Random isotopes in a harmonic simple cubic lattice: the zero-point energy

Atoms of mass 1 on the infinite simple cubic lattice have one displacement x each. A site has 6 neighbours. A bond costs ½K(x_i − x_j)², with K = 1. Independently, with probability 1/3, each atom has its mass multiplied by 4.
Bound the quantum ground-state energy per atom, e, with ħ = 1.

Bounds and ranges, including those in percent, are rounded outwards (lower ends down, upper ends up). Gaps and other percentages come from the printed bounds.

Let ξ = 1 or 1/4 be the factor on an atom's inverse mass, so that ξ_k = ⟨ξᵏ⟩ = 3/4, 11/16, 43/64, 171/256, 683/1024. With D the force-constant matrix in mass-weighted coordinates, e = ½ tr √D per atom. This is 1.19376 to 1.19381 if every ξ = 1, and 0.59688 to 0.59691 if every ξ = 1/4. It is jointly concave in the ξ's and, as a trace norm, jointly convex in their square roots. By Jensen's inequality, the uniform crystal with ξ = 3/4 gives e ≤ 1.0339, and that with ξ = 25/36 = ⟨√ξ⟩² gives e ≥ 0.9948. The latter is also the energy of two pure domains, up to rounding.

At most μ₀ = 1 mode per atom can have ω > 0. The moments μ_k = tr Dᵏ per atom are sums over closed walks on the atoms. Staying has the weight 6/m, and stepping along a bond −K/m. Using one atom j times brings a factor ξ_j:
μ₁ = 6ξ₁ = 9/2
μ₂ = 36ξ₂ + 6ξ₁² = 225/8
μ₃ = 216ξ₃ + 108ξ₁ξ₂ = 3213/16
μ₄ = 1296ξ₄ + 864ξ₁ξ₃ + 438ξ₂² + 60ξ₁²ξ₂ + 24ξ₁⁴ = 196977/128
μ₅ = 7776ξ₅ + 6480ξ₁ξ₄ + 6660ξ₂ξ₃ + 900ξ₁²ξ₃ + 900ξ₁ξ₂² + 720ξ₁³ξ₂ = 3168567/256

Now 2e sums ω over the modes, and μ_k sums ω²ᵏ. By Hölder's inequality, e ≤ ½√(μ₀μ₁) ≤ 1.0607 and e ≥ ½√(μ₁³/μ₂) ≥ 0.8999. Polynomials that are nonnegative for ω ≥ 0 and have no odd power beyond ω, summed over the modes, do better:
(ω − 1.5)²(ω − 3)²(ω² + 9ω + 24.75) = ω⁶ − 27ω⁴ + 379.6875ω² − 820.125ω + 501.1875 ≥ 0, so 1640.25e ≤ 501.1875μ₀ + 379.6875μ₁ − 27μ₂ + μ₃, or e ≤ 1.0067.
ω(ω − 2)²(ω − 3)²(31ω³ + 310ω² + 1111ω + 1500) = 31ω⁸ − 842ω⁶ + 8623ω⁴ − 50004ω² + 54000ω ≥ 0, so 108000e ≥ 50004μ₁ − 8623μ₂ + 842μ₃ − 31μ₄, or e ≥ 0.9618.

Such polynomials with n double roots need the moments up to μ_2n, and the best roots are Gauss nodes. The moments are exact, from an expansion in the fluctuations of ξ with the listed number of terms.
n | μ_2n/μ_(2n−1) | terms | e ≥ | e ≤ | gap/upper bound | seconds from n − 1 to n
2 | 7.66 | 260 | 0.965 | 1.005 | 4.0% | 0.004
3 | 8.35 | 2196 | 0.9867 | 0.9982 | 1.2% | 0.008
4 | 8.82 | 17372 | 0.9926 | 0.9971 | 0.45% | 0.04
5 | 9.16 | 133252 | 0.99433 | 0.99658 | 0.23% | 0.5
6 | 9.41 | 1009256 | 0.99513 | 0.99637 | 0.12% | 4
In all, 0.99513 ≤ e ≤ 0.99637.

The random mixture lies 0.02% to 0.16% above two pure domains, so zero-point motion strictly favours demixing. At other probabilities, with n = 5 or the domains for the lower bound:
probability | μ₁ | μ₂ | e ≥ | e ≤ | excess over domains
0.1 | 5.55 | 37.75875 | 1.13407 (domains) | 1.13494 | at most 0.077%
0.25 | 4.875 | 31.523 | 1.04454 (domains) | 1.04609 | at most 0.15%
0.5 | 3.75 | 21.46875 | 0.89532 (domains) | 0.89726 | at most 0.22%
0.75 | 2.625 | 11.836 | 0.74610 (domains) | 0.74767 | at most 0.22%
0.9 | 1.95 | 6.25875 | 0.65656 (domains) | 0.65753 | at most 0.15%